Testing seven moments of three qubits

X, Y, Z are Pauli matrices. Does any state have these means?
  (a) ⟨X₂⟩ = −0.4, ⟨Z₂⟩ = 0.5, ⟨Y₂Y₃⟩ = 0.5, ⟨Z₁X₃⟩ = 0.6, ⟨Z₁X₂X₃⟩ = −0.3, ⟨Z₁X₂Z₃⟩ = −0.8, ⟨Z₁Z₂X₃⟩ = 0.2
  (b) ⟨X₂⟩ = 0.3, ⟨Z₂⟩ = 0, ⟨Y₂Y₃⟩ = −0.4, ⟨Z₁X₃⟩ = 0, ⟨Z₁X₂X₃⟩ = −0.7, ⟨Z₁X₂Z₃⟩ = 0.3, ⟨Z₁Z₂X₃⟩ = −0.8
  (c) ⟨X₂⟩ = −0.4, ⟨Z₂⟩ = 0.8, ⟨Y₂Y₃⟩ = 0.2, ⟨Z₁X₃⟩ = −0.4, ⟨Z₁X₂X₃⟩ = −0.4, ⟨Z₁X₂Z₃⟩ = −0.3, ⟨Z₁Z₂X₃⟩ = −0.2
  (d) ⟨X₂⟩ = 0.5, ⟨Z₂⟩ = −0.4, ⟨Y₂Y₃⟩ = 0.3, ⟨Z₁X₃⟩ = 0.4, ⟨Z₁X₂X₃⟩ = 0.1, ⟨Z₁X₂Z₃⟩ = 0.3, ⟨Z₁Z₂X₃⟩ = 0

(a) For A = x₁·Z₁Z₂ + x₂·X₃ + x₃·Z₂X₃ + x₄·iY₂X₃ + x₅·iY₂Z₃ with real x, every state has ⟨A†A⟩ = xᵀMx ≥ 0. Here Mᵢⱼ is the real part of ⟨Oᵢ†Oⱼ⟩, for the operators O in A:
  M₁₁ = 1; M₁₂ = ⟨Z₁Z₂X₃⟩; M₁₃ = ⟨Z₁X₃⟩; M₁₄ = ⟨Z₁X₂X₃⟩; M₁₅ = ⟨Z₁X₂Z₃⟩
  M₂₂ = 1; M₂₃ = ⟨Z₂⟩; M₂₄ = 0; M₂₅ = ⟨Y₂Y₃⟩
  M₃₃ = 1; M₃₄ = ⟨X₂⟩; M₃₅ = 0
  M₄₄ = 1; M₄₅ = 0
  M₅₅ = 1
With the given numbers, M = [[1, 0.2, 0.6, −0.3, −0.8], [0.2, 1, 0.5, 0, 0.5], [0.6, 0.5, 1, −0.4, 0], [−0.3, 0, −0.4, 1, 0], [−0.8, 0.5, 0, 0, 1]]. No principal 2 × 2 minor is negative. Completing squares,
  10xᵀMx = (1/10)(−3x₁ − 4x₃ + 10x₄)² + (1/10)(−8x₁ + 5x₂ + 10x₅)² + (1/30)(9x₁ + 20x₂ + 16x₃)² − (1/30)(85x₂ + 2x₃)² + 235x₂².

The squared forms are independent, so a negative coefficient makes xᵀMx negative for some x, and no state has these means. For example, A = 2Z₁Z₂ − X₃ + 2iY₂Z₃ demands 9 − 4⟨Z₁Z₂X₃⟩ + 8⟨Z₁X₂Z₃⟩ − 4⟨Y₂Y₃⟩ ≥ 0, but 9 − 4·0.2 + 8·(−0.8) − 4·0.5 = −0.2.

(b) With the given numbers, M = [[1, −0.8, 0, −0.7, 0.3], [−0.8, 1, 0, 0, −0.4], [0, 0, 1, 0.3, 0], [−0.7, 0, 0.3, 1, 0], [0.3, −0.4, 0, 0, 1]]. Completing squares,
  10xᵀMx = (1/10)(10x₃ + 3x₄)² + (7/130)(−10x₁ + 13x₄)² + (2/5)(−4x₁ + 5x₂ − 2x₅)² + (1/210)(−x₁ + 42x₅)² − (977/546)x₁².

No state has these means: A = 3Z₁Z₂ + 2X₃ − Z₂X₃ + 2iY₂X₃ demands 18 + 12⟨Z₁Z₂X₃⟩ − 6⟨Z₁X₃⟩ + 12⟨Z₁X₂X₃⟩ − 4⟨Z₂⟩ − 4⟨X₂⟩ ≥ 0, but 18 + 12·(−0.8) + 12·(−0.7) − 4·0.3 = −1.2.

(c) With the given numbers, M = [[1, −0.2, −0.4, −0.4, −0.3], [−0.2, 1, 0.8, 0, 0.2], [−0.4, 0.8, 1, −0.4, 0], [−0.4, 0, −0.4, 1, 0], [−0.3, 0.2, 0, 0, 1]]. Completing squares,
  10xᵀMx = (2/5)(−2x₁ − 2x₃ + 5x₄)² + (1/10)(−3x₁ + 2x₂ + 10x₅)² + (2/105)(−14x₁ + 20x₂ + 21x₃)² + (1/3390)(113x₁ + 118x₂)² − (1682/791)x₂².

No state has these means: A = 2Z₁Z₂ − 2X₃ + 3Z₂X₃ + 2iY₂X₃ + iY₂Z₃ demands 22 − 8⟨Z₁Z₂X₃⟩ + 12⟨Z₁X₃⟩ + 8⟨Z₁X₂X₃⟩ + 4⟨Z₁X₂Z₃⟩ − 12⟨Z₂⟩ − 4⟨Y₂Y₃⟩ + 12⟨X₂⟩ ≥ 0, but 22 − 8·(−0.2) + 12·(−0.4) + 8·(−0.4) + 4·(−0.3) − 12·0.8 − 4·0.2 + 12·(−0.4) = −0.8.

(d) With the given numbers, M = [[1, 0, 0.4, 0.1, 0.3], [0, 1, −0.4, 0, 0.3], [0.4, −0.4, 1, 0.5, 0], [0.1, 0, 0.5, 1, 0], [0.3, 0.3, 0, 0, 1]]. Completing squares,
  10xᵀMx = (1/10)(10x₂ − 4x₃ + 3x₅)² + (1/10)(x₁ + 5x₃ + 10x₄)² + (1/590)(35x₁ + 59x₃ + 12x₅)² + (5/24662)(54x₁ + 209x₅)² + (7558/1045)x₁².

No square has a negative coefficient, which proves nothing by itself. But the means are those of 2|↑↑↑⟩ + |↑↑↓⟩ + 2|↑↓↑⟩ + |↑↓↓⟩ + |↓↑↓⟩ + 3|↓↓↑⟩ (with Z = 1 on ↑), of squared norm 20.